Stretching zero-point energy of iodosilane

Consider the 4 bonds of iodosilane (SMILES [SiH3]I), leaving out all other motion: 1 is Si–I (2.472 Å, a = 1.3 Å⁻¹); 2, 3 and 4 are Si–H (1.487 Å, a = 1.47 Å⁻¹). With Δrᵢ a bond's extension and aᵢ its Morse parameter, let xᵢ = aᵢΔrᵢ ∈ ℝ, pᵢ = −i∂/∂xᵢ and yᵢ = 1 − exp(−xᵢ). Wilson's kinetic matrix and B3LYP/def2-SVP force constants, rounded and without couplings under 0.4%, give symmetric matrices g and f. In cm⁻¹, H = p·gp + y·fy, with

p·gp = 1.24p₁² + 37.4(p₂² + p₃² + p₄²) − 0.73(p₁p₂ + p₁p₃ + p₁p₄) − 0.91(p₂p₃ + p₂p₄ + p₃p₄),
y·fy = 27200y₁² + 33900(y₂² + y₃² + y₄²) + 770(y₁y₂ + y₁y₃ + y₁y₄) + 500(y₂y₃ + y₂y₄ + y₃y₄).

Bound its lowest eigenvalue E. All claims are about this model, not about experiment.

Bounds, including any figure marked "at least", are rounded outwards (lower ones down, upper ones up); within lower bounds, ε and d·η/2 are rounded up, and the bonds' energies down, while the full N is shrunk slightly. The percentages below come from the printed numbers.

Uncoupled, each bond would be a Morse oscillator with energy √(gᵢᵢfᵢᵢ) − gᵢᵢ/4, in all 183.3418 + 3·1116.6429 = 3533.2705. Since |2gᵢⱼpᵢpⱼ| ≤ ε(gᵢᵢpᵢ² + gⱼⱼpⱼ²) for ε = |gᵢⱼ|/√(gᵢᵢgⱼⱼ), and likewise for f, paying for the cross terms leaves the shares (0.838, 0.92, 0.92, 0.92) of the gᵢᵢ and (0.961, 0.971, 0.971, 0.971) of the fᵢᵢ. So E ≥ 164.54 + 3·1055.63 = 3331.43, and with one quantum in bond 1 the next level is at least 3658.97.

Completing a square with any vector field F(x) gives p·gp ≥ div F − F·g⁻¹F. Take F = N(y − η) for a matrix N with diagonal d, so that div F = Σdᵢ(1 − yᵢ), and put η = f⁻¹d/2. What remains is a quadratic form, and

E ≥ tr N − d·η/2 whenever f − Nᵀg⁻¹N ⪰ 0.

For N = diag(155.2, 1108.8, 1108.8, 1108.8) that matrix has the pivots 7600, 782, 586, 0.872, and E ≥ 3481.6 − 26.94. The choice N = √(gf) makes the matrix vanish. Its trace is half the sum of the harmonic frequencies 365.7, 2240.3, 2257.3, 2257.3, which before their rounding is at least 3560.2478. It has d = (182.74, 1125.84, 1125.84, 1125.84) and η = (0.00267, 0.0163, 0.0163, 0.0163), whose unrounded values give d·η/2 ≤ 27.8278. A rounded version that passes the test exactly is N = [182.74, −9.27, −9.27, −9.27; 3.16, 1125.83, −2.8, −2.8; 3.16, −2.8, 1125.83, −2.8; 3.16, −2.8, −2.8, 1125.83], which gives 3532.402.

From above, take the product of exp(−bᵢ(1 − mᵢ)xᵢ + bᵢyᵢ), with b = (148.1, 30.11, 30.11, 30.11) and means ⟨y⟩ = m = (0.00268, 0.0163, 0.0163, 0.0163). Its energy is 1753.21 (kinetic) + 1752.86 (variances) + 27.72 (m·fm). Ritz's method multiplies it by polynomials in y. Each distance below is to the best opposite bound, 3532.423444 or 3532.423470, relative to the anharmonic correction 27.8278.

method | bound | distance | time
N diagonal | ≥ 3454.66 | 279% | 20 ms
N full (16 entries) | ≥ 3532.4200 | 0.012% | 5 ms
degree 0 (1 function) | ≤ 3533.8 | 4.9% | 30 ms
degree 2 (15 functions) | ≤ 3532.443 | 0.070% | 30 ms
degree 4 (70 functions) | ≤ 3532.423539 | 0.00034% | 30 ms
degree 6 (210 functions) | ≤ 3532.423470 | 9.3×10⁻⁵% | 60 ms

Temple's inequality, with the variance 0.003079 at degree 6 and the next level's bound 3658.97, gives E ≥ 3532.423444. That beats the full N. So 3532.423444 ≤ E ≤ 3532.423470 for iodosilane, and the uncoupled value is too high by at least 0.84.

Forcing some entries of N to zero, and maximizing its trace again, shows what the 2 kinds of pair with the largest |NᵢⱼNⱼᵢ| are worth; the loss is the fall in the lower bound. Couplings are relative to the geometric mean of the diagonal, and the correlation of the y's is the Ritz state's.

pairs | bonds | in g | in f | correlation | loss
(1,2) (1,3) (1,4) | Si–I, Si–H | −0.054 | 0.013 | −0.023 | 34
(2,3) (2,4) (3,4) | Si–H, Si–H | −0.012 | 0.007 | −0.010 | 16

For other masses, recalculate the full N, and the Ritz value at degree 6 with b and m adapted to the new g. A deuteron on bond 2 makes g₂₂ = 19.34 and 3220.2668 ≤ E ≤ 3220.2707.

Gaps and ratios use the printed bounds unless stated. Intermediate decimals and uncertified values are each rounded from full precision. The final lower bound is from Temple's inequality. The rounded N that is printed proves less.